Magnetization steps of spins 1 on a 12-site fragment of the body-centred cubic lattice

All 12 sites have spin s = 1. H = Σ J Sᵢ·Sⱼ over 20 bonds:
J = 1 on 1–4, 1–5, 1–6, 2–5, 2–6, 2–7, 2–8, 3–7, 3–8, 3–9, 4–10, 5–10, 5–11, 6–10, 6–11, 7–11, 7–12, 8–11, 8–12, 9–12
Bound the lowest energy E(S) of each total spin. With M the total Sᶻ, which M are provably the ground state's in H − hM?

Bounds on E(S) are rounded outwards (lower ones down, upper ones up), and the largest ε is rounded up. Gaps, steps and percentages come from the printed numbers.

The polarized state has E(12) = 20×1 = 20. A magnon Σ uᵢS⁻ᵢ lowers this by ε if εuᵢ = Σⱼ J sⱼ(uᵢ − uⱼ). Here Σⱼ J sⱼ is 3 on {1,3,10,12}, 4 on {2,5,6,7,8,11} and 2 on {4,9}, which leads to ε(ε − 3)²(ε − 4)⁴(ε² − 9ε + 12)(ε³ − 9ε² + 20ε − 8) = 0. The largest ε is the top root of ε² − 9ε + 12, just under 7.3723. With each spin split into 2s spins 1/2, magnons are bosons whose hard cores and SᶻSᶻ repulsion (J > 0) only raise the energy, so E(12 − k) ≥ 20 − 7.3723k, and ε is the saturation field.

For S = 10, split H − 7M into solvable pieces, whose minima add up to a lower bound. S(A) sums the spins on the sites A, and a ⊗ b → c gives the sizes of two spins and of their sum. M′ is a piece's own M:
  0.5 S₅·S(1,10) − 1.5M′ is least at 1 ⊗ 2 → 2: 0.5×(−1) − 1.5×2 = −3.5; likewise S₆·S(1,10), S₇·S(3,12) and S₈·S(3,12)
  0.5 S(1,10)·S(4,5) − 2M′ is least at 2 ⊗ 2 → 3: 0.5×0 − 2×3 = −6; likewise S(1,10)·S(4,6), S(3,12)·S(7,9) and S(3,12)·S(8,9)
  S(2,11)·S(5,6) − 3.5M′ is least at 2 ⊗ 2 → 3: 0 − 3.5×3 = −10.5; likewise S(2,11)·S(7,8)
Bonds in several pieces get their full J: 2×0.5 = 1 on 1–4, 1–5 (and bonds equivalent by symmetry). The pieces' fields total 2×2 + 2×1.5 = 7 on 1, 3, 10, 12; 2×3.5 = 7 on 2, 11; 2×2 = 4 on 4, 9; 3.5 + 2 + 1.5 = 7 on 5, 6, 7, 8. The field missing on single spins costs at most 2×3×1 = 6. The sum is −4×3.5 − 4×6 − 2×10.5 − 6 = −65, so at M = S, E(S) ≥ −65 + 7S.

A moment bound minimizes ⟨H⟩ requiring only ⟨O†O⟩ ≥ 0 for spin polynomials O of a given degree (at degree 3, scalars and vectors on connected sites), and that S² acts as S(S+1) in the moments used. From degree 2 it also uses two facts about a sector's lowest state: ⟨[H, Sᵢ·Sⱼ×Sₖ]⟩ = 0, and ⟨[O, [H, O]]⟩ ≥ 0 for O = Σ c Sᵢ·Sⱼ. At S = 10 the sizes are 15 (<0.1 s), 261 (0.3 s) and 760 (1 s) moments. Certified bounds on E(S), with the pieces retuned for each S:
S | multiplets | magnons ≥ | pieces ≥ | degree 1 ≥ | degree 2 ≥ | degree 3 ≥ | trial ≤
11 | 11 | 12.627 | 12.444 | −5.278 | 12.540 | 12.627 | 12.628
10 | 66 | 5.255 | 5.000 | −11.282 | 5.907 | 6.057 | 6.070
9 | 274 | −2.117 | −1.334 | −16.667 | 0.029 | 0.219 | 0.248
8 | 869 | −9.490 | −7.000 | −21.455 | −5.158 | −4.945 | −4.902
7 | 2211 | −16.862 | −12.000 | −25.662 | −9.696 | −9.475 | −9.420
6 | 4642 | −24.234 | −16.000 | −29.305 | −13.618 | −13.400 | −13.332
5 | 8162 | −31.607 | −20.000 | −32.399 | −16.943 | −16.738 | −16.661
4 | 12,078 | −38.979 | −23.000 | −34.954 | −19.690 | −19.507 | −19.426
3 | 14,938 | −46.351 | −25.000 | −36.983 | −21.872 | −21.721 | −21.642
2 | 15,026 | −53.723 | −26.000 | −38.496 | −23.497 | −23.385 | −23.320
1 | 11,298 | −61.096 | −26.000 | −39.500 | −24.568 | −24.499 | −24.460
0 | 4213 | −68.468 | −26.000 | −40.001 | −25.086 | −25.050 | −25.047

Relative to the spectrum's width, about 20 + 25.047 = 45.047, the worst gaps to the trial energies are 96.4% for magnons (at S = 0), 7.9% for pieces (at S = 4), 40% for degree 1 (at S = 11), 0.63% for degree 2 (at S = 6) and 0.18% for degree 3 (at S = 4).

M = S is lowest wherever its trial energy − hS is below the lower bound − hS′ of every other spin S′. That proves these steps below saturation:
  M = 0 between h = 0 and −24.499 + 25.047 = 0.548
  M = 1 between h = −24.46 + 25.05 = 0.59 and −23.385 + 24.46 = 1.075
  M = 2 between h = −23.32 + 24.499 = 1.179 and −21.721 + 23.32 = 1.599
  M = 3 between h = −21.642 + 23.385 = 1.743 and −19.507 + 21.642 = 2.135
  M = 4 between h = −19.426 + 21.721 = 2.295 and −16.738 + 19.426 = 2.688
  M = 5 between h = −16.661 + 19.507 = 2.846 and −13.4 + 16.661 = 3.261
  M = 6 between h = −13.332 + 16.738 = 3.406 and −9.475 + 13.332 = 3.857
  M = 7 between h = −9.42 + 13.4 = 3.98 and −4.945 + 9.42 = 4.475
  M = 8 between h = −4.902 + 9.475 = 4.573 and 0.219 + 4.902 = 5.121
  M = 9 between h = 0.248 + 4.945 = 5.193 and 6.057 − 0.248 = 5.809
  M = 10 between h = 6.07 − 0.219 = 5.851 and 12.627 − 6.07 = 6.557
  M = 11 between h = 12.628 − 6.057 = 6.571 and 20 − 12.628 = 7.372
The widest of these, at 11/12 of the full M, spans 11% of the saturation field. The graph is bipartite, so Lieb–Mattis gives S = 0 at h = 0 without any numerics.